The three lowest ³D levels of Be²⁺, with the repulsion screened at κ = 0.8

Two electrons move in continuous space around a fixed nucleus of charge 4. In atomic units,
H = p₁²/2 + p₂²/2 − 4/r₁ − 4/r₂ + exp(−0.8r₁₂)/r₁₂.
The ³D sector has L = 2, even parity and antisymmetry in the positions of 1 and 2. Its continuum starts at E∞ = −8, the 1s energy of Be³⁺. Enclose its lowest levels E₁ ≤ E₂ ≤ E₃, relative to the binding energies Bₖ = E∞ − Eₖ, taking the bound on E₄ from a homotopy.

Bounds and the final ranges are rounded outwards (lower ends down, upper ends up), but Ritz values along the path to the nearest. Gaps, shortfalls and margins come from the printed numbers, unless stated otherwise.

The start. Dropping exp(−0.8r₁₂)/r₁₂ leaves the hydrogenic H(0), whose lowest ³D levels are at least −8.8889 (1s3d), −8.5000 (1s4d), −8.3200 (1s5d), −8.2223 (1s6d), −8.1633 (1s7d), −8.1250 (1s8d), −8.0988 (1s9d), −8.0800 (1s10d), −8.0662 (1s11d) and −8.0556 (1s12d).

The homotopy. H(t) = H(0) + t × exp(−0.8r₁₂)/r₁₂ increases with t, so a lower bound on a level holds for all later t. Each step picks a t at which level j is still under the known bound ρ on level j + 1, and bounds level j by Temple's inequality, Eⱼ ≥ ⟨H⟩ − σ²/(ρ − ⟨H⟩), for a function of 170 terms with variance σ². It starts from H(0)'s level 5, and rounds each bound down:
t | known | ⟨H(t)⟩ | σ² | new
1 | E₅ ≥ −8.1633 | −8.21375 | 2.14e-6 | E₄ ≥ −8.2138
So the index falls from 5 to 4, and that level's Ritz value at t = 1 is −8.2138.

The lowest Ritz values along the path, in the homotopy's space of 170 terms:
t | E₁ | E₂ | E₃ | E₄
0 | −8.8889 | −8.5000 | −8.3200 | −8.2222
0.25 | −8.8666 | −8.4919 | −8.3161 | −8.2200
0.5 | −8.8459 | −8.4842 | −8.3123 | −8.2178
0.75 | −8.8267 | −8.4769 | −8.3086 | −8.2158
1 | −8.8088 | −8.4699 | −8.3052 | −8.2138

Temple and Lehmann. Take the bound on E₄ as ρ = −8.2138. No level lies between E₃ and ρ, so (H − E₃)(H + 8.2138) ≥ 0. Any ψ with ⟨H⟩ < −8.2138 and variance σ² then gives E₃ ≥ ⟨H⟩ − σ²/(−8.2138 − ⟨H⟩). Temple's bound uses the third Rayleigh–Ritz function, and Lehmann's the function that maximizes the right-hand side, among
ψ = [w₂²P(Ω) + w₁w₂P(Ω − 2) + w₁²P(Ω − 4)] exp(−4r₁ − 0.78r₂) + [w₂²P(Ω − 2) + w₁w₂P(Ω − 3)] exp(−4r₁ − 4r₂) − (1 ↔ 2),
where wⱼ = xⱼ + iyⱼ, and each P(n) is any polynomial of degree n in r₁, r₂, r₁₂ (absent for n < 0). The table gives the Ritz upper bound, that function's variance, the two lower bounds, and the gap from Lehmann to Ritz.
Ω | terms | Ritz | σ² | Temple | Lehmann | gap/B₃ | seconds
1 | 4 | −0.58 | 21.7 | – | – | – | 0.05
2 | 12 | −8.30336 | 0.005164 | −8.362 | −8.335 | 0.10 | 0.1
3 | 28 | −8.30498 | 0.00119 | −8.319 | −8.3079 | 0.0096 | 0.3
4 | 57 | −8.30514 | 1.795e-4 | −8.3072 | −8.30582 | 0.0022 | 0.8
5 | 103 | −8.305159 | 1.88e-5 | −8.30537 | −8.305215 | 1.8e-4 | 2
6 | 171 | −8.3051605 | 1.37e-6 | −8.305176 | −8.3051660 | 1.8e-5 | 4
Up to Ω = 1 the Ritz value exceeds −8.2138, so no lower bound is given. Interval arithmetic certifies −8.3051660 ≤ E₃ ≤ −8.3051605, and the upper bound gives the scale B₃ ≈ 0.3052.

A certificate of 10 terms:
ψ = (1 − 0.384r₂ + 0.00709r₁₂ + 0.00000329r₁r₁₂ − 0.0013r₁₂² + 0.00534r₂³ + 0.0000713r₁₂³) w₂² exp(−4r₁ − 0.78r₂) + (−0.106 − 0.816r₂ + 0.501r₁₂) w₂² exp(−4r₁ − 4r₂) − (1 ↔ 2)
has ⟨H⟩ ≈ −8.30394 and σ² ≈ 3.80e-4. Subtracting 3.80e-4/0.09014 gives E₃ ≥ −8.3082, which is 0.010 B₃ short of the upper bound. Refitting without each term in turn, with unrounded coefficients, multiplies the shortfall by 37, 43, 1.2, 1.0, 1.1, 54, 1.1, 1.1, 1.4, 1.9.

Where the slack in E₃ is. By quadrature, each range of the larger distance holds these shares of the Ritz function's probability and variance:
max(r₁, r₂) | probability at Ω = 5 | σ² at Ω = 2 | σ² at Ω = 5
below 0.1 | < 0.1% | < 0.1% | 0.2%
0.1 to 1 | 0.4% | 65.6% | 67.5%
1 to 9 | 39.2% | 33.8% | 29.9%
9 to 20 | 60.4% | 0.6% | 2.3%
above 20 | < 0.1% | < 0.1% | 0.1%

Level 2. The lower bound on E₃, rounded down, now serves as ρ = −8.306, with
ψ = [w₂²P(Ω) + w₁w₂P(Ω − 2) + w₁²P(Ω − 4)] exp(−4r₁ − 1.3r₂) + [w₂²P(Ω − 2) + w₁w₂P(Ω − 3)] exp(−4r₁ − 4r₂) − (1 ↔ 2).
Ω | terms | Ritz | σ² | Temple | Lehmann | gap/B₂ | seconds
1 | 4 | −8.28 | 0.204 | – | – | – | 0.04
2 | 12 | −8.454 | 0.0291 | −8.66 | −8.503 | 0.10 | 0.1
3 | 28 | −8.4686 | 0.00449 | −8.497 | −8.4718 | 0.0068 | 0.2
4 | 57 | −8.46986 | 3.60e-4 | −8.4721 | −8.47008 | 4.7e-4 | 0.7
5 | 103 | −8.469934 | 2.04e-5 | −8.47006 | −8.469950 | 3.4e-5 | 2
6 | 171 | −8.4699370 | 8.27e-7 | −8.4699421 | −8.4699382 | 2.6e-6 | 4
Up to Ω = 1 the Ritz value exceeds −8.306, so no lower bound is given. At Ω = 2, by the unrounded values, Lehmann gives up about 0.0060 in ⟨H⟩ to cut σ² from 0.0291 to 0.00776. So −8.4699382 ≤ E₂ ≤ −8.4699370, and the upper bound gives the scale B₂ ≈ 0.4699.

A certificate of 9 terms:
ψ = (1 + 0.097r₁₂ + 0.085r₂² − 0.015r₁r₂ + 0.016r₁r₁₂ − 0.027r₁₂² − 0.058r₂³ − 0.00023r₁r₁₂² + 0.0023r₁₂³) w₂² exp(−4r₁ − 1.3r₂) − (1 ↔ 2)
has ⟨H⟩ ≈ −8.46534 and σ² ≈ 0.00140. Subtracting 0.00140/0.15934 gives E₂ ≥ −8.4742, which is 0.0091 B₂ short of the upper bound. Refitted without each term in turn, the shortfall grows by factors of 28, 2.3, 3.4, 1.1, 1.1, 1.9, 51, 1.0, 1.5.

Uncertified moments of three trial functions for E₂, where a cusp is the mean logarithmic slope of ψ at contact:
function | Ritz, Ω = 2 | Lehmann, Ω = 2 | Ritz, Ω = 6
⟨r₁⟩ = ⟨r₂⟩ | 2.575 | 2.446 | 2.994
⟨r₁₂⟩ | 4.793 | 4.537 | 5.627
⟨1/r₁₂⟩ | 0.2720 | 0.2983 | 0.2318
cusp in r₁ (Kato's value: −4) | −4.001 | −4.000 | −4.000

Level 1. The lower bound on E₂, rounded down, now serves as ρ = −8.47, with
ψ = [w₂²P(Ω) + w₁w₂P(Ω − 2) + w₁²P(Ω − 4)] exp(−4r₁ − 1.7r₂) + [w₂²P(Ω − 2) + w₁w₂P(Ω − 3)] exp(−4r₁ − 4r₂) − (1 ↔ 2).
Ω | terms | Ritz | σ² | Temple | Lehmann | gap/B₁ | seconds
0 | 1 | −8.66 | 0.203 | −9.8 | −9.8 | 1.4 | 0.03
1 | 4 | −8.795 | 0.0261 | −8.876 | −8.833 | 0.047 | 0.07
2 | 12 | −8.80808 | 0.003155 | −8.8175 | −8.8102 | 0.0026 | 0.2
3 | 28 | −8.80879 | 1.94e-4 | −8.80937 | −8.80898 | 2.3e-4 | 0.4
4 | 57 | −8.808820 | 1.29e-5 | −8.808859 | −8.808842 | 2.7e-5 | 1
5 | 103 | −8.8088208 | 1.37e-6 | −8.8088249 | −8.8088237 | 3.6e-6 | 2
6 | 171 | −8.80882084 | 1.57e-7 | −8.80882131 | −8.80882120 | 4.5e-7 | 5
At Ω = 2, by the unrounded values, Lehmann gives up about 0.0014 in ⟨H⟩ to cut σ² from 0.003155 to 0.00119. So −8.80882120 ≤ E₁ ≤ −8.80882084, and the upper bound gives the scale B₁ ≈ 0.8088.

A certificate of 8 terms:
ψ = (1 + 1.1r₂ + 0.16r₁₂ − 0.087r₁r₂ + 0.087r₁r₁₂ − 0.027r₁₂² + 0.09r₂³) w₂² exp(−4r₁ − 1.7r₂) + (0.38) w₂² exp(−4r₁ − 4r₂) − (1 ↔ 2)
has ⟨H⟩ ≈ −8.80870 and σ² ≈ 4.04e-4. Subtracting 4.04e-4/0.3387 gives E₁ ≥ −8.8099, which is 0.0013 B₁ short of the upper bound. Refitted without each term in turn, the shortfall grows by factors of 13, 15, 3.5, 1.9, 1.9, 2.5, 11, 1.5.

What mattered for E₁. With the space at Ω = 5 restricted in one way at a time, the unrounded bounds lie this far from the unrounded Ritz value at Ω = 6, in units of B₁:
restriction | terms | Ritz above | Lehmann below
full space | 103 | 3.1e-8 | 3.5e-6
without exp(−4r₁ − 4r₂) | 80 | 4.0e-7 | 1.6e-5
no r₁₂ in P | 46 | 1.5e-4 | 0.0026
even powers of r₁₂ in P | 65 | 1.7e-5 | 0.0012
P linear in r₁₂ | 75 | 4.0e-6 | 2.9e-4
P quadratic in r₁₂ | 91 | 1.8e-7 | 2.2e-5
only the factor w₂² | 76 | 1.9e-6 | 7.1e-5

What the starting level buys:
start at t = 0 | steps in t | E₄ ≥ | margin over E₃'s upper bound, in B₃
E₄ ≥ −8.2223 | none | −8.2223 | 0.27
E₅ ≥ −8.1633 | 1 | −8.2138 | 0.30
E₆ ≥ −8.125 | 1, 1 | −8.2138 | 0.30
E₇ ≥ −8.0988 | 1, 1, 1 | −8.2138 | 0.30
E₈ ≥ −8.08 | 1, 1, 1, 1 | −8.2138 | 0.30
E₉ ≥ −8.0662 | 1, 1, 1, 1, 1 | −8.2138 | 0.30
E₁₀ ≥ −8.0556 | 1, 1, 1, 1, 1, 1 | −8.2138 | 0.30

What follows. One unit of energy is about 27.211 eV, and the approximate values come from the lower ends. The last 2 columns show how far each lower bound falls short of the best upper one, divided by that level's scale.
k | Bₖ | ≈ Bₖ in eV | H(0) | Lehmann
1 | 0.80882084 to 0.80882120 | 22.0 | 0.099 | 4.5e-7
2 | 0.4699370 to 0.4699382 | 12.8 | 0.064 | 2.6e-6
3 | 0.3051605 to 0.3051660 | 8.30 | 0.049 | 1.8e-5
The fourth ³D level is bound by at most 0.22.